Weighted clusters for the spin-1 bilinear-biquadratic model on the triangular lattice, b = 0.8

Spins 1 sit on the infinite triangular lattice. Its 2D cell has one site (A), and A(1,0) is A shifted by (1,0) cells. Each cell's three bonds are equivalent, with J = 1: A–A(1,0), A–A(0,1), A–A(1,−1).
H = Σ J [Sᵢ·Sⱼ + b (Sᵢ·Sⱼ)²] counts each bond once, with b = 0.8 and ħ = 1. Bound the ground-state energy per site, e.

Bounds are rounded outwards (lower ones down, upper ones up), and a tiny safety margin can shift even round values. Unless stated otherwise, gaps and percentages come from the printed numbers.

Let c be the mean of ⟨S·S⟩ over the bonds and q that of ⟨(S·S)²⟩ over the bonds. Then e = 3c + 2.4 q. One bond has S·S = −2, −1, 1 at total spin 0, 1, 2, with levels 1.2, −0.2, 1.8. Term by term, e ≥ −3 × 0.2 = −0.6000.

Any state bounds e from above. These repeat a unit along the given cell vectors, perhaps with commuting or disjoint gates on top, so that interval arithmetic can evaluate them on the infinite lattice.
optimized unit | repeated by | e ≤
three unentangled spins | (1,1) (1,−2) | 2.1273
one 10-site and one 8-site cluster | (4,−2) (1,4) | 1.7750
one 10-site and one 8-site cluster joined by four 3-site and one 2-site gate | (4,−2) (1,4) | 1.6761

For Anderson's cluster bound, spread one cell's total couplings, 3 for c and 2.4 for q, over the matching terms in a cluster, to make an operator W. Averaged over its symmetry copies, ⟨W⟩ = e in the ground state, so e ≥ λ for its lowest eigenvalue λ. The weights can be tuned, and other terms added with weights that cancel over equivalent places, since neither changes that average. These are six of 30 clusters tried with tuned weights, each the best trade-off of bound and simplicity in its size range, except V, picked as a weaker contrast:
I, a bond with two of its eight neighbours: A, A(1,0), A(0,1), A(1,−1)
II, a triangle with two of its nine neighbours: A, A(1,0), A(0,1), A(1,1), A(1,−1)
III, A with its six neighbours: A, A(1,0), A(−1,0), A(0,1), A(0,−1), A(1,−1), A(−1,1)
IV, a triangle with five of its nine neighbours: A, A(1,0), A(0,1), A(−1,1), A(1,1), A(1,−1), A(2,0), A(2,−1)
V, a bond with two of its eight neighbours and four further sites: A, A(1,0), A(−1,0), A(2,0), A(−1,−1), A(2,1), A(−2,1), A(3,−1)
VI, a bond with its eight neighbours: A, A(1,0), A(0,1), A(1,−1), A(−1,0), A(2,0), A(0,−1), A(1,1), A(−1,1), A(2,−1)

The table has certified lower bounds on e, with the number of free weights in brackets. The gap is from a row's best bound to the best trial state's energy, relative to 1.5239, that state's depth below the infinite-temperature energy 3.2.
cluster | sites | bonds | equal weights | tuned weights | added pair terms | added four-site terms | gap | seconds
I | 4 | 5 | 0.5316 | 0.7719 (2) | none free | none free | 59% | <0.1
II | 5 | 7 | 0.7225 | 0.8164 (6) | none free | 0.8165 (7) | 56% | 0.1
III | 7 | 12 | 1.1418 | 1.2635 (2) | none free | none free | 27% | 0.2
IV | 8 | 14 | 1.0019 | 1.2690 (14) | 1.2784 (24) | 1.2817 (87) | 26% | 22
V | 8 | 7 | 0.2823 | 0.4431 (4) | 0.4519 (6) | 0.4520 (7) | 80% | 0.7
VI | 10 | 19 | 1.1660 | 1.2910 (10) | 1.3467 (22) | not run | 22% | 12
On VI, tuned weights close 25% of the gap from 1.1660 and added pair terms 11%. The 7 sites of III beat the 8 of V by 0.8115.

Number the sites of VI from 1 to 10. Each row's terms share its weight evenly.
for | terms | equal weight | mean in a ground state of that W | tuned weight
c | 1–2 | 3/19 | −0.298 | 0.43
c | 1–3, 1–4, 2–3, 2–4 | 12/19 | −0.442 | 1.08
c | 1–5, 2–6 | 6/19 | −0.558 | 0.5
c | 1–7, 1–9, 2–8, 2–10 | 12/19 | −0.625 | 0.79
c | 3–8, 3–9, 4–7, 4–10 | 12/19 | −0.686 | 0.13
c | 5–7, 5–9, 6–8, 6–10 | 12/19 | −0.600 | 0.07
q | 1–2 | 12/95 | 1.298 | 0.32
q | 1–3, 1–4, 2–3, 2–4 | 48/95 | 1.239 | 0.81
q | 1–5, 2–6 | 24/95 | 1.183 | 0.44
q | 1–7, 1–9, 2–8, 2–10 | 48/95 | 1.173 | 0.66
q | 3–8, 3–9, 4–7, 4–10 | 48/95 | 1.162 | 0.14
q | 5–7, 5–9, 6–8, 6–10 | 48/95 | 1.200 | 0.03
Equal weights let c be −0.686 on 3–8 but −0.298 on the equivalent 1–2. Tuning gives these two terms the weights 0.033 and 0.43, and both means become −0.553 in a mixture of the tuned W's lowest states. For total Sᶻ = 0, 1, 2, 3, 4, W's lowest levels are 1.2910, 1.2910, 1.3303, 1.3554, 1.3887, and no other sector goes below the least of them. With these rounded weights, interval Cholesky factorization proves W ≥ 1.2909, so e ≥ 1.2909. The table's 1.2910 comes from a separate certificate, with the weights tuned to seven decimals.

That optimum still tells apart operators that the lattice makes equivalent. Added terms equalize the sets (a), (b) and (c) in turn, each the best of up to four tried, using seven of the twelve further free weights.
set | added terms | mean just before its turn | weight
(a) | S·S on 1–6, 2–5 | −0.137 | 0.2
(a) | S·S on 3–7, 3–10, 4–8, 4–9 | −0.368 | −0.078
(a) | S·S on 7–10, 8–9 | −0.576 | −0.122
(b) | (S·S)² on 1–6, 2–5 | 1.397 | 0.162
(b) | (S·S)² on 3–7, 3–10, 4–8, 4–9 | 1.281 | −0.078
(b) | (S·S)² on 7–10, 8–9 | 1.214 | −0.084
(c) | S·S on 1–8, 1–10, 2–7, 2–9 | 0.547 | −0.059
(c) | S·S on 3–4 | 0.620 | 0.011
(c) | S·S on 3–5, 3–6, 4–5, 4–6 | 0.668 | 0.053
(c) | S·S on 7–9, 8–10 | 0.591 | −0.005
The twelve earlier weights are now 0.457, 1.057, 0.484, 0.87, 0.089, 0.043, 0.336, 0.773, 0.4, 0.775, 0.098, 0.018. With this rounding, W ≥ 1.3382, so e ≥ 1.3382, a gain of 0.0473. With unrounded weights, the three steps bring 65%, 26% and 9% of the gain. The table's 1.3467 comes from a separate certificate, with all 22 free weights tuned to seven decimals.

The best lower bound is the table's entry for VI with added pair terms, whose certificate isn't printed. So 1.3467 ≤ e ≤ 1.6761, which is 0.4512 to 0.7806 below the unentangled state's 2.1273. Diagonalizing 12 sites with periods (3,0) (2,−4) gives an uncertified 1.3686.
uncertified mean | optimum of cluster VI | best trial state | difference × coefficient in e
c | −0.5396 | −0.4925 | 0.1413
q | 1.2356 | 1.3140 | 0.1882
The last column adds up to 0.3295, which differs from cluster VI's gap of 0.3294 owing to rounding.

Retuning cluster IV, without added terms, at other values of b gives these bounds, beside its uncertified means:
b | e ≥ | c | q
0.2 | −1.1233 | −0.66 | 1.45
0.4 | −0.2848 | −0.64 | 1.36
0.6 | 0.5087 | −0.61 | 1.29
1 | 1.9999 | −0.50 | 1.17
1.2 | 2.6482 | −0.40 | 1.07
1.6 | 3.9130 | −0.37 | 1.04
Used as a trial state at another b, the original ground state has energy e + (3q)(b − 0.8), which can't be below that row's bound. Since e ≤ 1.6761, b = 0.2 gives q ≤ (−1.1233 − 1.6761)/(−1.8) ≤ 1.556.